Frustrating spins 1 on a 7-site fragment of the face-centred cubic lattice

All 7 sites have spin s = 1. H = Σ J Sᵢ·Sⱼ over 13 bonds:
J = 1 on 1–3, 2–5, 2–6, 3–5, 3–6, 4–6, 6–7
J = x on 1–5, 2–3, 3–4, 3–7, 4–7, 5–6
As x rises from 0, bound the first point x* at which the ground state's total spin changes.

Bounds are rounded outwards (lower ones down, upper ones up), and the intercepts and slopes of the states' lines are rounded up. Percentages come from the printed bounds.

Write H = A + xB. For x ≤ 0, Lieb–Mattis applies to the sublattices {1,5,6} and {2,3,4,7}, of spins 3×1 = 3 and 4×1 = 4, so S = 1. Let E be the lowest energy with S = 1, and F that of the other 7 sectors. Certified diagonalization (<0.1 s) gives, at x = 0:
S | multiplets | energy ≥ | slope ⟨B⟩ ≤
0 | 36 | −8.240 | 2.750
1 | 91 | −9.165 | 5.496
2 | 105 | −8.692 | 4.889
3 | 84 | −7.658 | 4.546
4 | 49 | −5.717 | 4.644
The 3 sectors left out have energy ≥ −2.713.

Split B into solvable pieces, with S(…) summing spins:
  0.5 S(3,4,7)² ≥ 0
  S₅·S(1,6) ≥ −1×(2 + 1) = −3
  S₂·S₃ ≥ −1×(1 + 1) = −2
Subtract the squares' s(s+1) terms, 1.5×2 = 3. So B ≥ −3 − 2 − 3 = −8. By Weyl, F ≥ −8.692 − 8x while E's state at x = 0 gives E ≤ −9.164 + 5.496x, so x* ≥ 0.472/13.496 ≥ 0.0349.

E and F are concave, so they lie above their chords and below their states' lines ⟨A⟩ + x⟨B⟩. The spin holds while one of E's lines is under F's chords, and has changed once one of F's lines is under E's chords. A coarse scan first finds the spin changed at x = 0.5, so start there.
x = 0.5: E ≥ −6.993 with line −7.36 + 0.736x, and F ≥ −7.014 (S = 2) with line −7.279 + 0.534x.
  −9.164 + 5.496x minus F's chord is −0.472 at 0 and 0.598 at 0.5, so x* ≥ 0.5×0.472/1.07 ≥ 0.22.
  −7.279 + 0.534x minus E's chord is 1.886 at 0 and −0.019 at 0.5, so x* ≤ 0.5×1.886/1.905 ≤ 0.50.
x = 0.4: E ≥ −7.171 with line −8.753 + 3.958x, and F ≥ −7.216 (S = 0) with line −8.103 + 2.222x.
  −9.164 + 5.496x minus F's chord is −0.472 at 0 and 0.2504 at 0.4, so x* ≥ 0.4×0.472/0.7224 ≥ 0.26.
  −8.103 + 2.222x minus E's chord is 1.062 at 0 and −0.0432 at 0.4, so x* ≤ 0.4×1.062/1.1052 ≤ 0.39.
x = 0.3: E ≥ −7.608 with line −9.017 + 4.7x, and F ≥ −7.451 (S = 0) with line −8.186 + 2.454x.
  [0, 0.3] is safe: at worst, at 0.3, −7.607 < −7.451.
  −8.753 + 3.958x minus F's chord is −0.1146 at 0.3 and 0.0462 at 0.4, so x* ≥ 0.3 + 0.1×0.1146/0.1608 ≥ 0.3712.
  −8.103 + 2.222x minus E's chord is 0.1716 at 0.3 and −0.0432 at 0.4, so x* ≤ 0.3 + 0.1×0.1716/0.2148 ≤ 0.3799.
x = 0.385: E ≥ −7.231 with line −8.8127 + 4.1084x, and F ≥ −7.2491 (S = 0) with line −8.1209 + 2.2649x.
  −8.8127 + 4.1084x minus F's chord is −0.12918 at 0.3 and 0.018134 at 0.385, so x* ≥ 0.3 + 0.085×0.12918/0.147314 ≥ 0.3745.
  −8.1209 + 2.2649x minus E's chord is 0.16657 at 0.3 and −0.0179135 at 0.385, so x* ≤ 0.3 + 0.085×0.16657/0.1844835 ≤ 0.3768.
x = 0.375: E ≥ −7.2726 with line −8.8468 + 4.1984x, and F ≥ −7.2718 (S = 0) with line −8.1312 + 2.2919x.
  [0.3, 0.375] is safe: at worst, at 0.375, −7.2724 < −7.2718.
  −8.8468 + 4.1984x minus F's chord is −0.0006 at 0.375 and 0.018684 at 0.385, so x* ≥ 0.375 + 0.01×0.0006/0.019284 ≥ 0.3753.
  −8.1312 + 2.2919x minus E's chord is 0.0008625 at 0.375 and −0.0178185 at 0.385, so x* ≤ 0.375 + 0.01×0.0008625/0.018681 ≤ 0.3755.

So 0.3753 ≤ x* ≤ 0.3755. The width is 0.053% of the lower end, and Weyl's bound reached 9.3% of that end. To first order in x, S = 0 would cross at (−8.24 + 9.165)/(5.496 − 2.75) ≈ 0.337. Classical spins start to cant near 0.323. Further diagonalization finds a ground state with S = 0 at x = 0.377; S = 2 at x = 0.5; S = 1 at x = 1, 1.5, 2 and 3; S = 0 at x = 5 and 10.